23 free fermions in a floor plan of nine rectangles

· · A · ·
· · B C D
E F G H ·
I · · · ·

The lettered columns are 1, 1, 3, 2 and 2 wide, and the rows, from the top, 2, 2, 1 and 1 high. Spinless fermions fill the lowest 23 levels λₙ of the continuum −∇² in their union, which has hard walls. Bound each level and the total energy. Which particle numbers close a shell?

Bounds, including those on the gaps between levels, are rounded outwards (lower ones down, upper ones up). Gaps and percentages come from the printed bounds.

With area 28, the Li–Yau bound on the sum is 2π×23²/28 ≥ 118.7. Cutting the region into rectangles, and freeing each side that isn't entirely wall, lowers every level. A rectangle's levels are π² times the sum of (half-waves/length)² along x and y:

piece | size | hard on | levels/π²
A | 3×2 | left, right, top | (1/3)² + (1/4)² = 25/144; (2/3)² + (1/4)² = 73/144; (1/3)² + (3/4)² = 97/144; (2/3)² + (3/4)² = 145/144; too high: 1 + (1/4)² = 17/16
BCGH | 5×3 | bottom | 0 + (1/6)² = 1/36; (1/5)² + (1/6)² = 61/900; (2/5)² + (1/6)² = 169/900; 0 + (1/2)² = 1/4; (1/5)² + (1/2)² = 29/100; (3/5)² + (1/6)² = 349/900; (2/5)² + (1/2)² = 41/100; (3/5)² + (1/2)² = 61/100; (4/5)² + (1/6)² = 601/900; 0 + (5/6)² = 25/36; (1/5)² + (5/6)² = 661/900; (2/5)² + (5/6)² = 769/900; (4/5)² + (1/2)² = 89/100; 1 + (1/6)² = 37/36; (3/5)² + (5/6)² = 949/900; too high: 1 + (1/2)² = 5/4
D | 2×2 | right, bottom, top | (1/4)² + (1/2)² = 5/16; (3/4)² + (1/2)² = 13/16; too high: (1/4)² + 1 = 17/16
EI | 1×2 | left, bottom, top | (1/2)² + (1/2)² = 1/2; too high: (1/2)² + 1 = 5/4
F | 1×1 | bottom, top | 0 + 1 = 1; too high: 1 + 1 = 2

Hard partitions raise every level:

piece | size | levels/π²
A | 3×2 | (1/3)² + (1/2)² = 13/36; (2/3)² + (1/2)² = 25/36; (1/3)² + 1 = 10/9; 1 + (1/2)² = 5/4; (2/3)² + 1 = 13/9; too high: 1 + 1 = 2
BCGH | 5×3 | (1/5)² + (1/3)² = 34/225; (2/5)² + (1/3)² = 61/225; (3/5)² + (1/3)² = 106/225; (1/5)² + (2/3)² = 109/225; (2/5)² + (2/3)² = 136/225; (4/5)² + (1/3)² = 169/225; (3/5)² + (2/3)² = 181/225; (1/5)² + 1 = 26/25; (4/5)² + (2/3)² = 244/225; 1 + (1/3)² = 10/9; (2/5)² + 1 = 29/25; (3/5)² + 1 = 34/25; 1 + (2/3)² = 13/9; (6/5)² + (1/3)² = 349/225; too high: (4/5)² + 1 = 41/25
D | 2×2 | (1/2)² + (1/2)² = 1/2; (1/2)² + 1 = 5/4; 1 + (1/2)² = 5/4; too high: 1 + 1 = 2
EI | 1×2 | 1 + (1/2)² = 5/4; too high: 1 + 1 = 2
F | 1×1 | too high: 1 + 1 = 2

Crouzeix–Raviart levels μₙ on triangles of diameter at most h give 1/λₙ ≤ 1/μₙ + (0.1893h)² (Liu). This proves λ₂₇ ≥ 15.7, which lets the Lehmann–Goerisch method turn 26 piecewise polynomial Ritz functions into lower bounds. Level by level, there are four lower bounds and two upper ones:

n | ≥ cut | ≥ enclosing 9×6 box | ≥ Liu | ≥ Lehmann | ≤ Ritz | ≤ partitioned
1 | 0.27 | 0.39 | 1.11 | 1.11690 | 1.11692 | 1.50
2 | 0.66 | 0.76 | 1.95 | 1.96349 | 1.96350 | 2.68
3 | 1.71 | 1.21 | 2.59 | 2.60883 | 2.60885 | 3.57
4 | 1.85 | 1.37 | 3.39 | 3.41027 | 3.41028 | 4.65
5 | 2.46 | 1.58 | 4.16 | 4.19373 | 4.19375 | 4.79
6 | 2.86 | 2.19 | 4.49 | 4.51616 | 4.51617 | 4.94
7 | 3.08 | 2.22 | 5.16 | 5.19645 | 5.19647 | 5.97
8 | 3.82 | 2.58 | 5.75 | 5.78761 | 5.78763 | 6.86
9 | 4.04 | 2.95 | 6.42 | 6.48392 | 6.48394 | 7.42
10 | 4.93 | 3.04 | 7.18 | 7.24442 | 7.24444 | 7.94
11 | 5.00 | 3.32 | 7.29 | 7.35701 | 7.35704 | 10.27
12 | 6.02 | 3.56 | 8.39 | 8.48309 | 8.48312 | 10.71
13 | 6.59 | 4.14 | 9.22 | 9.36808 | 9.36815 | 10.97
14 | 6.64 | 4.41 | 9.27 | 9.38686 | 9.38693 | 10.97
15 | 6.85 | 4.50 | 9.74 | 9.87190 | 9.87198 | 11.45
16 | 7.24 | 4.66 | 10.44 | 10.55649 | 10.55656 | 12.34
17 | 8.01 | 4.87 | 10.54 | 10.66631 | 10.66639 | 12.34
18 | 8.43 | 5.48 | 10.89 | 11.01570 | 11.01576 | 12.34
19 | 8.78 | 5.48 | 11.42 | 11.54952 | 11.54961 | 12.34
20 | 9.86 | 5.51 | 11.67 | 11.80369 | 11.80379 | 13.43
21 | 9.93 | 6.24 | 12.51 | 12.68959 | 12.68978 | 14.26
22 | 10.14 | 6.33 | 13.16 | 13.34008 | 13.34029 | 14.26
23 | 10.40 | 6.85 | 13.52 | 13.71664 | 13.71707 | 15.31

Below, bracketing sums the cut and partitioned columns, and the finer Liu row and the last row sum theirs. The other rows are separate runs. Rows with a polynomial degree use Lehmann–Goerisch and Ritz, on meshes that are plain or graded towards the re-entrant corners. Liu's totals are compared with the last upper bound.

method | size | total ≥ | total ≤ | gap/upper | time
bracketing | 5 and 5 pieces | 129 | 212 | 39% | –
Liu, h = 0.56 | 664 edges | 157.1 | – | 14% | 70 ms
Liu, h = 0.14 | 11008 edges | 180.2 | – | 1.2% | 2.7 s
degree 2 | 201 functions | no bound, as Ritz value 26 is 16.26 | 188.6 | – | 20 ms
degree 3 | 475 functions | 180.2 | 183.0 | 1.5% | 40 ms
degree 3, graded | 883 functions | 181.3 | 182.7 | 0.77% | 70 ms
degree 5, graded | 3691 functions | 182.3267 | 182.3285 | 0.00099% | 0.3 s

With λ₂₄ ≥ 14.38254, the lower bounds' mean spacing is 0.577. The widest proved gaps follow eleven particles (at least 1.12, or 1.9 spacings), 20 particles (at least 0.885, or 1.5 spacings) and twelve particles (at least 0.884, or 1.5 spacings). Even the narrowest, after 13 particles, is at least 0.018, so all 23 levels are simple.